Heat-bath dynamics of the Blume–Emery–Griffiths chain

Each site of an infinite chain has a spin +, 0 or −. A configuration's weight has a factor 3 for each bond ++ or −− and 4 for each spin 0. At rate 1 each site is redrawn given all the others. Bound the generator's gap Δ in equilibrium.

All bounds are rounded outwards (lower ones down, upper ones up). The percentage width comes from the printed bounds, as does the percentage after “at least”, which is rounded down.

Minus the generator is H = Σhᵢ, with projectors hᵢ = 1 − (conditional average over site i). In each context, with a dot for that site, the odds of +:0:− are
9:4:1 in +·+
3:4:1 in +·0 0·+
3:4:3 in +·− −·+
1:4:1 in 0·0
1:4:3 in 0·− −·0
1:4:9 in −·−

Path coupling gives Δ ≥ κ if a one-site difference between two copies always heals faster, by κ, than it spreads. The difference heals at rate 1, and spreads at the total variation by which it shifts a neighbour's law. When the site beyond is +, 0, −, that is:
difference | either side | worst total
+/0 | 15/56, 5/24, 7/40 | 15/28
+/− | 12/35, 1/4, 12/35 | 24/35
0/− | 7/40, 5/24, 15/56 | 15/28
So κ = 1 − 24/35 = 11/35.

H² is H plus anticommutators, and only nearby ones can be negative. They obey {hᵢ,hⱼ} ≥ −c(hᵢ + hⱼ), with c the largest canonical correlation below 1 between the two sites, given the rest. The leading cases, one for each nonzero value:
context | joint weights | c²
+··+ | [[27,12,3], [12,16,4], [3,4,3]] | (49x − 1)(100x − 9) = 0, x = 9/100
+··0 | [[9,12,3], [4,16,4], [1,4,3]] | 1680x² − 164x + 3 = 0, x = (41 + √421)/840
+··− | [[9,12,9], [4,16,12], [1,4,9]] | 4900x² − 501x + 9 = 0, x = 0.0790
0··0 | [[3,4,1], [4,16,4], [1,4,3]] | (36x − 1)(16x − 1) = 0, x = 1/16
So c ≤ 0.3: H² ≥ (1 − 2c)H gives Δ ≥ 2/5.

The transfer matrix on +, 0, − is [[3,4,1], [1,4,1], [1,4,3]]. From (x − 2)(x² − 8x + 8) = 0 its top eigenvalue is 4 + 2√2, with left vector (1, 2.828, 1) and right (1, 0.7071, 1). Unrounded, these give P(++) = 0.110, P(+0) = 0.104, P(+−) = 0.0366, P(0+) = 0.104, P(00) = 0.293, P(0−) = 0.104, P(−+) = 0.0366, P(−0) = 0.104, P(−−) = 0.110, which add up to 1 before rounding.

Upper bounds. A test function Σₓe^(ikx)uₓ gives Δ ≤ f/S, its Dirichlet form over its variance, per site. Below, [w] is 1 where the string w occurs and 0 elsewhere. For u = spin at k = 0, f sums probability × rate × |change|² over one direction of each move that contributes: +(0→+)+ 0.0214 × 9/14 × 1; +(0→+)0 0.0607 × 3/8 × 1; +(0→+)− 0.0214 × 3/10 × 1; +(−→+)+ 0.00536 × 9/14 × 4; +(−→+)0 0.0152 × 3/8 × 4; +(−→+)− 0.0161 × 3/10 × 4; +(−→0)+ 0.00536 × 2/7 × 1; +(−→0)0 0.0152 × 1/2 × 1; +(−→0)− 0.0161 × 2/5 × 1; 0(0→+)+ 0.0607 × 3/8 × 1; 0(0→+)0 0.172 × 1/6 × 1; 0(0→+)− 0.0607 × 1/8 × 1; 0(−→+)+ 0.0152 × 3/8 × 4; 0(−→+)0 0.0429 × 1/6 × 4; 0(−→+)− 0.0455 × 1/8 × 4; 0(−→0)+ 0.0152 × 1/2 × 1; 0(−→0)0 0.0429 × 2/3 × 1; 0(−→0)− 0.0455 × 1/2 × 1; −(0→+)+ 0.0214 × 3/10 × 1; −(0→+)0 0.0607 × 1/8 × 1; −(0→+)− 0.0214 × 1/14 × 1; −(−→+)+ 0.0161 × 3/10 × 4; −(−→+)0 0.0455 × 1/8 × 4; −(−→+)− 0.0483 × 1/14 × 4; −(−→0)+ 0.0161 × 2/5 × 1; −(−→0)0 0.0455 × 1/2 × 1; −(−→0)− 0.0483 × 2/7 × 1. S is the Fourier sum of the covariances at all distances, and both come from unrounded values. The best few distinct bounds from each length of string, with k the best multiple of π/2 or π/3 for each u:
u | mean | covariance at distance 0, 1, … | k | S | f | Δ ≤
spin | 0 | 0.500, 0.146, 0.0429 | 0 | 0.914 | 0.421 | 0.461
[+] | 0.250 | 0.188, 0.0473, 0.0126 | 0 | 0.317 | 0.164 | 0.518
[0] | 0.500 | 0.250, 0.0429, 0.00736 | 0 | 0.3536 | 0.2349 | 0.665
[+] − [0] | −0.250 | 0.688, 0.133, 0.0273 | 0 | 1.024 | 0.6337 | 0.619
[++] | 0.110 | 0.0978, 0.0362, 0.00914 | 0 | 0.1951 | 0.1483 | 0.761
[00] | 0.293 | 0.207, 0.0858, 0.0147 | 0 | 0.414 | 0.350 | 0.846
[+++] | 0.0483 | 0.0459, 0.0189, 0.00699 | 0 | 0.102 | 0.104 | 1.02
[000] | 0.172 | 0.142, 0.0711, 0.0294 | 0 | 0.355 | 0.369 | 1.04
Optimizing u on 2, 3, 4, 5 sites (6, 18, 54, 162 parameters, 0.2 s) gives Δ ≤ 0.4601, 0.4598, 0.4597, 0.4597 at k = 0.

Lower bounds. Let εₘ be the least nonzero level of m consecutive terms with the worst fixed boundary. Terms more than 1 apart commute, so their products are ≥ 0, and ‖h‖ ≤ 1. Squaring the block and adding its translates, as Knabe did, then gives Δ ≥ (mεₘ − 1)/(m − 1). Gosset and Mozgunov's weights j(m + 1 − j) on the terms give (35/32)(ε₅ − 1/7) at m = 5. A semidefinite program also finds a γ for which H² − γH splits into positive m-term pieces and positive distant products, so Δ ≥ γ.
m | largest matrix | εₘ ≥ | that boundary | Knabe | Gosset–Mozgunov | unknowns in the program | γ | seconds
2 | 9 | 7/10 | +…+ | 2/5 | 2/5 | 27 | 0.447 | 0.05
3 | 27 | 0.5961 | +…+ | 0.394 | 0.411 | 324 | 0.4561 | 0.1
4 | 81 | 0.5490 | +…+ | 0.398 | 0.415 | – | not run | 0.04
5 | 243 | 0.5231 | +…+ | 0.403 | 0.415 | – | not run | 0.3

So 0.4561 ≤ Δ ≤ 0.4597, a width of 0.78% of the upper bound. The level ε₅ exceeds Δ by at least 13%.